Three electrons in a triple well, in one dimension

Three electrons (ħ = m = 1) move in the continuum on the whole line, in the potential v(x) = −4 exp(−(x + 3)²/0.5625) − 4.5 exp(−x²/0.5625) − 4 exp(−(x − 3)²/0.5625). They have the softened Coulomb repulsion w(r) = 0.5/√(r² + 0.0625). E is the lowest doublet, and E′ the lowest quartet.

Bounds, including those on v, orbital energies and Onsager's cost, are rounded outwards (lower ones down, upper ones up). Gaps come from the printed numbers.

Cutting the line at ±7 with Neumann conditions can only lower E, and v ≥ −0.001 outside. With one, two or three electrons out there, their repulsion dropped and the rest bounded as below, the energy is at least −5.116 − 0.001 = −5.117, −2.838 − 2 × 0.001 = −2.840 or −3 × 0.001 = −0.003. So a lower bound for |x| < 7 holds on the whole line, up to −5.117.

Inside the cuts, orbitals 1 to 5 have energies of at least −2.838, −2.450, −2.448, −0.481, −0.220. Dropping w gives E ≥ −2 × 2.838 − 2.450 = −8.126.

Onsager: w is positive definite, so the three electrons with countercharges 0.6, 0.8 and 0.6 at −3, 0 and 3 have energy ≥ 0, self-terms included. In place of their repulsion, v gains 0.6w(|x + 3|) + 0.8w(|x|) + 0.6w(|x − 3|), at a cost of ½(3 + 0.6² + 0.8² + 0.6²)w(0) + 0.96w(3) + 0.36w(6) ≤ 4.550. The new levels inside the cuts give E ≥ −2 × 1.614 − 1.502 − 4.550 = −9.280, worse than dropping w.

A preliminary trial state gives E ≤ −7.3. Bazley's inequality w ≥ P[P(w + c)⁻¹P]⁻¹P − c holds for any projection P and shift c > 0. If P keeps the orbital products with energy under the cutoff −7.3 + 3c, all others stay at or above −7.3, and a finite matrix gives the bound. Projected singly, the pairs in the orbitals (1,1,2), even or odd under exchange, would trade means for harmonic means:
pair | number | ⟨w⟩ | 1/⟨1/(w + 0.5)⟩ − 0.5
(1,1) even | 1 | 1.115 | 0.941
(1,2) odd | 1.5 | 0.177 − 0.002 ≈ 0.175 | 0.172
(1,2) even | 0.5 | 0.177 + 0.002 ≈ 0.179 | 0.174
First order is about −8.126 + 1.115 + 1.5 × 0.175 + 0.5 × 0.179 ≈ −6.659. The cutoff −5.8 keeps ten doublets and gives −7.309. The best trial state's main configurations in the first eight orbitals have these uncertified weights.
orbitals | energy | in that matrix's lowest state | in the best trial state
(1,2,3) | −2.838 − 2.450 − 2.448 = −7.736 | 0.9770 | 0.9792
(1,1,2) | −2 × 2.838 − 2.450 = −8.126 | 0.0207 | 0.0178
(2,3,3) | −2.450 − 2 × 2.448 = −7.346 | 0.0023 | 0.0024
(1,3,4) | −2.838 − 2.448 − 0.481 = −5.767 | left out | 0.0003
(1,2,5) | −2.838 − 2.450 − 0.220 = −5.508 | left out | 0.0002
all others | – | under 0.0005 | 0.0001

Rayleigh–Ritz with walls at ±7 gives upper bounds, and gaps are relative to w's effect, 0.822.
c | cutoff | Neumann states | lower | upper | gap | time
0.5 | −5.8 | 10 | −7.3083 | −7.3019 | 0.78% | 50 ms
1 | −4.3 | 59 | −7.30425 | −7.30341 | 0.10% | 70 ms
2 | −1.3 | 249 | −7.30375 | −7.30362 | 0.016% | 0.12 s
3 | 1.7 | 637 | −7.303700 | −7.303637 | 0.0077% | 0.35 s
At the fixed cutoff −1.3, c = 0.1 gives −7.30406, c = 1 gives −7.30382, c = 2 gives −7.30375 and c = 2.2 gives only the omitted states' −1.3 − 3 × 2.2 = −7.9. Altogether −7.303700 ≤ E ≤ −7.303637.

The same method encloses the other state.
state | bound without w (inside the cuts) | main orbitals and weight | lower | upper | minus E
lowest quartet | −7.736 | (1,2,3), over 99% | −7.301149 | −7.301132 | [0.002488, 0.002568]

Other repulsions give:
w | E | E′ − E
0.05/√(r² + 0.0625) | [−7.97827, −7.97792] | [0.28713, 0.28749]
0.125/√(r² + 0.0625) | [−7.7648, −7.7628] | [0.13711, 0.13913]
0.25/√(r² + 0.0625) | [−7.52698, −7.52657] | [0.00924, 0.00967]
0.75/√(r² + 0.0625) | [−7.08715, −7.08710] | [0.00143, 0.00151]